Eight impenetrable particles of unequal masses

Point particles of masses 4, 1, 2, 6, 6, 6, 4 and 4 keep that order in a hard box of length 1. H = −Σ(1/mᵢ)∂ᵢ², and ψ vanishes at every contact, so this is a billiard in an 8-simplex. Bound its ground energy E, in units of π².

Bounds are rounded outwards (lower ones down, upper ones up). Percentages come from the printed bounds.

Equal masses m are free fermions with E = 204/m, and adding mass lowers E, so 34 ≤ E ≤ 204.

Let s₀, …, s₈ be the gaps. Their product φ is positive, and its local energy Hφ/φ, whose minimum is a lower bound (Barta), is 1/(2s₀s₁) + 2/(s₁s₂) + 1/(s₂s₃) + 1/(3s₃s₄) + 1/(3s₄s₅) + 1/(3s₅s₆) + 1/(2s₆s₇) + 1/(2s₇s₈). Apply AM–GM with the weights (5, 8, 6, 3, 4, 4, 4, 6)/40. The resulting monomial is least at s = (5, 13, 14, 9, 7, 8, 8, 10, 6)/80, so π²E ≥ 8×40³/(5⁵·6⁶·7⁷·8²⁴·9⁹·10¹⁰·12⁶·13¹³·14¹⁴·16⁴·18³·20⁵·24¹⁴)^(1/40), or E ≥ 37.24.

Dropping the kinetic energy of every (k + 1)-th particle turns it into a wall that may stand anywhere. A block between walls costs e/length², and by Hölder the blocks together cost at least (Σ∛e)³. Unequal blocks are triangles and tetrahedra, certified by finite elements. Their e and all cube roots are rounded down.

k | frozen particles | blocks' masses and e | cost
1 | 1, 3, 5, 7 | (1) 1; (6) 1/6; (6) 1/6; (4) 1/4 | (1 + 0.550 + 0.550 + 0.629)³ ≥ 20.32
1 | 2, 4, 6, 8 | (4) 1/4; (2) 1/2; (6) 1/6; (4) 1/4 | (0.629 + 0.793 + 0.550 + 0.629)³ ≥ 17.59
2 | 1, 4, 7 | (1, 2) 3.643; (6, 6) 5/6; (4) 1/4 | (1.538 + 0.941 + 0.629)³ ≥ 30.02
2 | 2, 5, 8 | (4) 1/4; (2, 6) 1.555; (6, 4) 1.031 | (0.629 + 1.158 + 1.010)³ ≥ 21.88
2 | 3, 6 | (4, 1) 2.812; (6, 6) 5/6; (4, 4) 5/4 | (1.411 + 0.941 + 1.077)³ ≥ 40.31
3 | 1, 5 | (1, 2, 6) 6.832; (6, 4, 4) 3.062 | (1.897 + 1.452)³ ≥ 37.56
3 | 2, 6 | (4) 1/4; (2, 6, 6) 3.665; (4, 4) 5/4 | (0.629 + 1.541 + 1.077)³ ≥ 34.23
3 | 3, 7 | (4, 1) 2.812; (6, 6, 6) 7/3; (4) 1/4 | (1.411 + 1.326 + 0.629)³ ≥ 38.13
3 | 4, 8 | (4, 1, 2) 7.369; (6, 6, 4) 2.713 | (1.945 + 1.394)³ ≥ 37.22

Each particle moves in k of its k + 1 rows, so E ≥ 20.32 + 17.59 ≥ 37.91, E ≥ (30.02 + 21.88 + 40.31)/2 ≥ 46.10 and E ≥ (37.56 + 34.23 + 38.13 + 37.22)/3 ≥ 49.04. From above, try Πsᵃ, with a power a for each gap.

gap | adjacent Σ1/m | a | Σ(1/m)/(2a − 1) | mean s
s₀ | 1/4 | 5/4 | 1/6 | 3.5/35.5 = 0.099
s₁ | 1/4 + 1 = 5/4 | 2 | 5/12 | 5/35.5 = 0.141
s₂ | 1 + 1/2 = 3/2 | 2 | 1/2 | 5/35.5 = 0.141
s₃ | 1/2 + 1/6 = 2/3 | 3/2 | 1/3 | 4/35.5 = 0.113
s₄ | 1/6 + 1/6 = 1/3 | 5/4 | 2/9 | 3.5/35.5 = 0.099
s₅ | 1/6 + 1/6 = 1/3 | 5/4 | 2/9 | 3.5/35.5 = 0.099
s₆ | 1/6 + 1/4 = 5/12 | 5/4 | 5/18 | 3.5/35.5 = 0.099
s₇ | 1/4 + 1/4 = 1/2 | 3/2 | 1/4 | 4/35.5 = 0.113
s₈ | 1/4 | 5/4 | 1/6 | 3.5/35.5 = 0.099

With Σ(2a + 1) = 35.5 and the fourth column's sum, Dirichlet's integral gives π²E ≤ 34.5×33.5×(23/9)/4. A polynomial factor improves on it:

degree | terms | E ≤ | excess over 49.04 | time
0 | 1 | 74.82 | 53% | 7 ms
1 | 9 | 72.86 | 49% | 8 ms
2 | 45 | 67.86 | 38% | 10 ms
3 | 165 | 66.18 | 35% | 40 ms

So 49.04 ≤ E ≤ 66.18, where the lower bound is that of k = 3. The last trial state has the mean gaps (0.088, 0.149, 0.157, 0.121, 0.096, 0.095, 0.100, 0.108, 0.086).